Certified bond orders and spin correlations of a C₁₂H₁₂ hydrocarbon with one hexagon in the Pariser–Parr–Pople model

The molecule is C₁₂H₁₂, with the SMILES C=CC1=CC(=C)C=C(C=C)C1=C. Its 12 carbons, numbered in that order, have one π orbital each, and the 12 bonds are 1–2–3–4–5–6, 7–8–9–10, 11–12, 3–11, 5–7 and 8–11. The Hamiltonian is H = −Σ tᵢⱼhᵢⱼ + U Σ nᵢ↑nᵢ↓ + Σ Vᵢⱼ(nᵢ − 1)(nⱼ − 1), where hᵢⱼ = Σσ (c†ᵢσ cⱼσ + h.c.) hops along a bond. The hopping tᵢⱼ is 2.2 eV on 2–3, 3–11, 4–5, 5–7, 8–9 and 8–11, and 2.6 eV on the other bonds, with U = 11.13 eV. The geometry is idealized as flat, with bonds of 1.4 Å, regular rings, radial bonds from the rings and 120° angles in the chains; 1–2–3–11 and 11–8–9–10 are trans. The last sum has each pair of atoms once. At r Å apart, Vᵢⱼ is the Mataga–Nishimoto form U/(1 + Ur/14.4) rounded to 0.01 eV, which at the shortest distances gives 5.35 eV at 1.40 Å, 3.87 eV at 2.425 Å and 3.52 eV at 2.80 Å.

Consider the lowest state of this finite lattice model with 12 π electrons and total spin S = Sᶻ = 0, or the equal mixture if there are several. We bound its expectation values of 11 local operators X, such as h₁₂, n₆↑n₆↓ and S₁·S₂. A bond's order is ⟨hᵢⱼ⟩/2.

Bounds are rounded outwards (lower ones down, upper ones up, after a tiny safety margin that can shift even round values). Ratios and percentages come from the printed numbers.

The Hückel levels are ±5.497, ±3.923, ±3.675, ±2.600, ±1.723 and ±0.870 eV, so 12 free electrons close a shell below a gap of 1.740 eV. Atom by atom, the frontier orbitals are (0.24, 0.08, −0.25, −0.29, 0.18, 0.55, −0.29, −0.25, 0.08, 0.24, 0.16, 0.48) at −0.870 eV and (0.24, −0.08, −0.25, 0.29, 0.18, −0.55, 0.29, −0.25, −0.08, 0.24, −0.16, 0.48) at 0.870 eV. A Lanczos vector of spin 0 over 853,776 determinants shows that the lowest singlet has ⟨H⟩ ≤ −22.3764 eV, against −19.4937 eV for the best determinant found, a correlation energy of 2.8827 eV. So that singlet's ⟨X⟩ lies between the least and greatest values over all moments that obey its ceiling on ⟨H⟩, make ⟨A†B⟩ a positive semidefinite matrix, and have ⟨A†Z⟩ = 0 for Z = Σnᵢ − 12 and the total Sᶻ and S⁺. They are also invariant under spin rotations, particle–hole conjugation and the symmetry (1↔10, 2↔9, 3↔8, 4↔7). A and B run over 1, cᵢσ, nᵢ, nᵢ↑nᵢ↓, cᵢ↑cᵢ↓ and the spins Sᵢ and the families below, together with adjoints, spin-rotated images and i ↔ j.

level | added | moments | ⟨H⟩ ≥ | room under the ceiling | room/correlation energy | seconds for all X
1 | nᵢ↓cᵢ↑ on the 12 atoms | 232 | −25.6840 | 3.3076 | 115% | 3.0
2 | c†ᵢσ cⱼσ′ and cᵢσ cⱼσ′ on the 12 bonds | 483 | −23.9020 | 1.5256 | 53% | 8.9
3 | Sᶻᵢcⱼ↑ + S⁻ᵢcⱼ↓ on the 12 bonds; nᵢcⱼ↑ on the 12 bonds; c†ⱼ↓cᵢ↑cᵢ↓ on the 12 bonds | 1314 | −22.8482 | 0.4718 | 16% | 59
4 | stationarity conditions, ⟨[H, A†B]⟩ = 0, true of any eigenstate, for A and B of the form cᵢ↑ or nᵢ↓cᵢ↑ | 1382 | −22.8482 | 0.4718 | 16% | 75

Each end of each interval on ⟨X⟩ has its own verified certificate.

X | free electrons | level 1 | level 2 | level 3 | level 4 | symmetry-averaged trial state
h₁₂ | 1.841 | [0.44, 2.01] | [0.84, 1.97] | [1.250, 1.874] | [1.250, 1.874] | 1.657
h₂₃ | 0.759 | [−0.27, 1.68] | [0.04, 1.42] | [0.285, 1.063] | [0.285, 1.063] | 0.623
h₃₄ | 1.585 | [0.20, 1.92] | [0.71, 1.82] | [1.043, 1.702] | [1.043, 1.702] | 1.483
h₃,₁₁ | 0.740 | [−0.27, 1.40] | [0.15, 1.28] | [0.342, 1.067] | [0.342, 1.067] | 0.646
h₄₅ | 0.820 | [−0.21, 1.42] | [0.19, 1.33] | [0.390, 1.124] | [0.390, 1.124] | 0.692
h₁₂ − h₂₃ | 1.082 | [−0.96, 2.15] | [−0.38, 1.80] | [0.289, 1.505] | [0.289, 1.505] | 1.034
n₅↑n₅↓ | 0.250 | [0.01, 0.45] | [0.04, 0.36] | [0.090, 0.257] | [0.090, 0.257] | 0.166
n₆↑n₆↓ | 0.250 | [−0.01, 0.46] | [0.00, 0.32] | [0.034, 0.215] | [0.034, 0.215] | 0.121
S₁·S₂ | −0.318 | [−0.72, 0.72] | [−0.66, −0.19] | [−0.595, −0.351] | [−0.595, −0.351] | −0.498
S₂·S₃ | −0.054 | [−0.67, 0.67] | [−0.45, 0.17] | [−0.264, 0.046] | [−0.264, 0.046] | −0.078
S₄·S₆ | 0.000 | [−0.72, 0.72] | [−0.38, 0.48] | [−0.231, 0.352] | [−0.231, 0.352] | 0.061

Level 3 proves that bond 1–2 has a higher order than 2–3, that the interaction lowers ⟨n₆↑n₆↓⟩ and that the interaction lowers ⟨S₁·S₂⟩. No level proves that the spins on atoms 4 and 6 are ferromagnetically correlated or that the interaction lowers ⟨n₅↑n₅↓⟩, as in the trial state. Subtracting level 4's intervals of h₁₂ and h₂₃ would give [0.187, 1.589], 1.15 times as wide as bounding the difference itself. Stationarity narrows no interval at these digits.

A worse trial state raises the ceiling. At level 3 the interval for h₂₃ then grows like this:

ceiling raised by | room | interval | width/√room
0 | 0.4718 | [0.285, 1.063] | 1.1
0.5 | 0.9718 | [0.120, 1.228] | 1.1
1 | 1.4718 | [−0.004, 1.350] | 1.1
7 | 7.4718 | [−0.840, 1.933] | 1.0

From the first row to the third, the width goes as the room to the power 0.49, near the ½ expected if the least energy at fixed ⟨X⟩ is quadratic in ⟨X⟩.